Bounds on the magnetization curve of the spin-1/2 Heisenberg antiferromagnet on a bond-depleted simple cubic lattice, J = (1, 1/4, 1/2)

Spins 1/2 sit on an infinite simple cubic lattice with 1/6 of its bonds removed. Its 3D cell has eight sites (A1 to A8), and A6(0,0,1) is A6 shifted by (0,0,1) cells. Each cell's 20 bonds form three symmetry classes:
class 1, J₁ = 1: A1–A2, A3–A6, A4–A8, A5–A7 (making dimers)
class 2, J₂ = 1/4: A1–A3, A1–A5, A2–A6, A2–A7, A3–A4, A4–A5, A6–A8, A7–A8 (making squares)
class 3, J₃ = 1/2: A1–A6(0,0,1), A1–A7(−1,−1,0), A2–A3(1,0,1), A2–A5(0,−1,0), A3–A8(−1,−1,0), A4–A6(0,1,0), A4–A7(−1,0,−1), A5–A8(0,0,1) (making squares)
H = Σ J Sᵢ·Sⱼ − h Σ Sᶻᵢ counts each bond once, with ħ = 1. Bound the ground-state energy per site e at every h ≥ 0, and the field h* at which all spins become polarized.

Decimal bounds and ranges are rounded outwards (lower ends down, upper ends up). Gaps come from the rounded bounds.

Let c₁, c₂, c₃ be the mean of ⟨S·S⟩ over each class, and m that of ⟨Sᶻ⟩. Then e = (1/2)c₁ + (1/4)c₂ + (1/2)c₃ − hm. A piece with total spin T has Tᶻ ≤ T, so any rising line under its levels, plotted against T, is an operator inequality in Tᶻ. Averaged over the piece's symmetry copies, it holds for these means in any state. S₁, S₂, … are a piece's spins as listed, and a sum of spins shares its letter with its quantum number.

The bond A1–A2 has levels −3/4, 1/4 at T = 0, 1, so c₁ ≥ max[−3/4, 2m − 3/4].
The bond A1–A3 likewise gives c₂ ≥ max[−3/4, 2m − 3/4].
The bond A1–A6(0,0,1) likewise gives c₃ ≥ max[−3/4, 2m − 3/4].
(a) On the four-arm star {A1, A2, A3, A6(0,0,1), A7(−1,−1,0)}, K = S₂+S₃+S₄+S₅ and T = S₁+K give S₁·K = (1/2)T(T+1) − (1/2)K(K+1) − 3/8. Its lowest level for each T is −1, −3/2, 1 at T = 1/2, 3/2, 5/2, and Tᶻ averages to 5m. So
  c₁ + c₂ + 2c₃ ≥ max[−3/2, (25/2)m − 21/4].
(b) On the square {A1, A6, A2, A3} (opposite corners first), K = S₁+S₂, L = S₃+S₄ and T = K+L give K·L = (1/2)T(T+1) − (1/2)L(L+1) − (1/2)K(K+1). Its lowest level for each T is −2, −1, 1 at T = 0, 1, 2, and Tᶻ averages to 4m. So
  2c₁ + 2c₂ ≥ max[−2, 4m − 2, 8m − 3].
(c) The square {A1, A4(0,−1,1), A6(0,0,1), A7(−1,−1,0)} (opposite corners first) has the levels of (b), and Tᶻ averages to 4m. So
  4c₃ ≥ max[−2, 4m − 2, 8m − 3].

Minimizing e under these, with c₁ ≤ 1/4, c₂ ≤ 1/4, c₃ ≤ 1/4 and |m| ≤ 1/2, gives a broken line:
h | optimal c₁, c₂, c₃ | optimal m | e ≥
0 to 1/2 | −3/4, 1/4, −1/2 | 0 | −9/16
1/2 to 3/2 | −1/2, −1/4, −3/8 | 1/8 | −1/2 − (1/8)h
3/2 to 5/2 | −1/4, −1/4, −1/4 | 1/4 | −5/16 − (1/4)h
above 5/2 | 1/4, 1/4, 1/4 | 1/2 | 5/16 − (1/2)h
As e is concave in h, and its slope is at least −1/2, only the corners need proof, each by a positive combination of the inequalities:
  h = 0: e = (1/4)c₁ + (1/4)(c₁ + c₂ + 2c₃) ≥ −3/16 − 3/8 = −9/16
  h = 1/2: e = (1/4)(c₁ − 2m) + (1/4)(c₁ + c₂ + 2c₃) ≥ −3/16 − 3/8 = −9/16
  h = 3/2: e = (1/4)(c₁ − 2m) + (1/4)(c₁ + c₂ − 2m) + (1/2)(c₃ − m) ≥ −3/16 − 1/4 − 1/4 = −11/16
  h = 5/2: e = (1/2)(c₁ − 2m) + (1/4)(c₂ − 2m) + (1/2)(c₃ − 2m) ≥ −3/8 − 3/16 − 3/8 = −15/16

Trial states give upper bounds. In the cone state the spins have azimuth 0° at A1, 180° at A2, 180° at A3, 0° at A4, 180° at A5, 0° at A6, 0° at A7, 180° at A8, advancing by 0°, 180° and 180° per cell along the axes, and one polar angle θ. So e ≤ −(5/16) sin²θ + (5/16) cos²θ − (1/2)h cos θ, which is least at cos θ = (2/5)h, up to 1.
State 1 has each class-1 bond at its lowest level with T = Tᶻ = 0: c₁ = −3/4, c₂ = 0, c₃ = 0 and m = 0, so e ≤ −3/8.
State 2 has all spins up: c₁ = 1/4, c₂ = 1/4, c₃ = 1/4 and m = 1/2, so e ≤ 5/16 − (1/2)h.

The pieces are added one at a time below. Gaps are relative to 0.375, the size of the trial energy at h = 0. The last column is what the inequalities allow once e is at most the trial energy, before that is rounded.
h | e ≥ from bonds | with (a) | with (b) | with (c) | e ≤ | gap | m over its saturated value
0 | −0.938 | −0.563 | −0.563 | −0.563 | −0.375 (state 1) | 50% | ≤ 0.42
0.5 | −0.938 | −0.563 | −0.563 | −0.563 | −0.375 (state 1) | 50% | ≤ 0.57
1 | −0.938 | −0.657 | −0.646 | −0.625 | −0.412 (cone) | 57% | ≤ 0.70
1.5 | −0.938 | −0.750 | −0.730 | −0.688 | −0.537 (cone) | 40% | ≤ 0.80
2 | −0.938 | −0.844 | −0.813 | −0.813 | −0.712 (cone) | 27% | 0.20 to 0.90

Above h = 5/2 the lower bound equals the polarized state's energy, so h* ≤ 5/2 = 2.5. The cone is lower than that state up to h = 5/2. So h* = 5/2 exactly.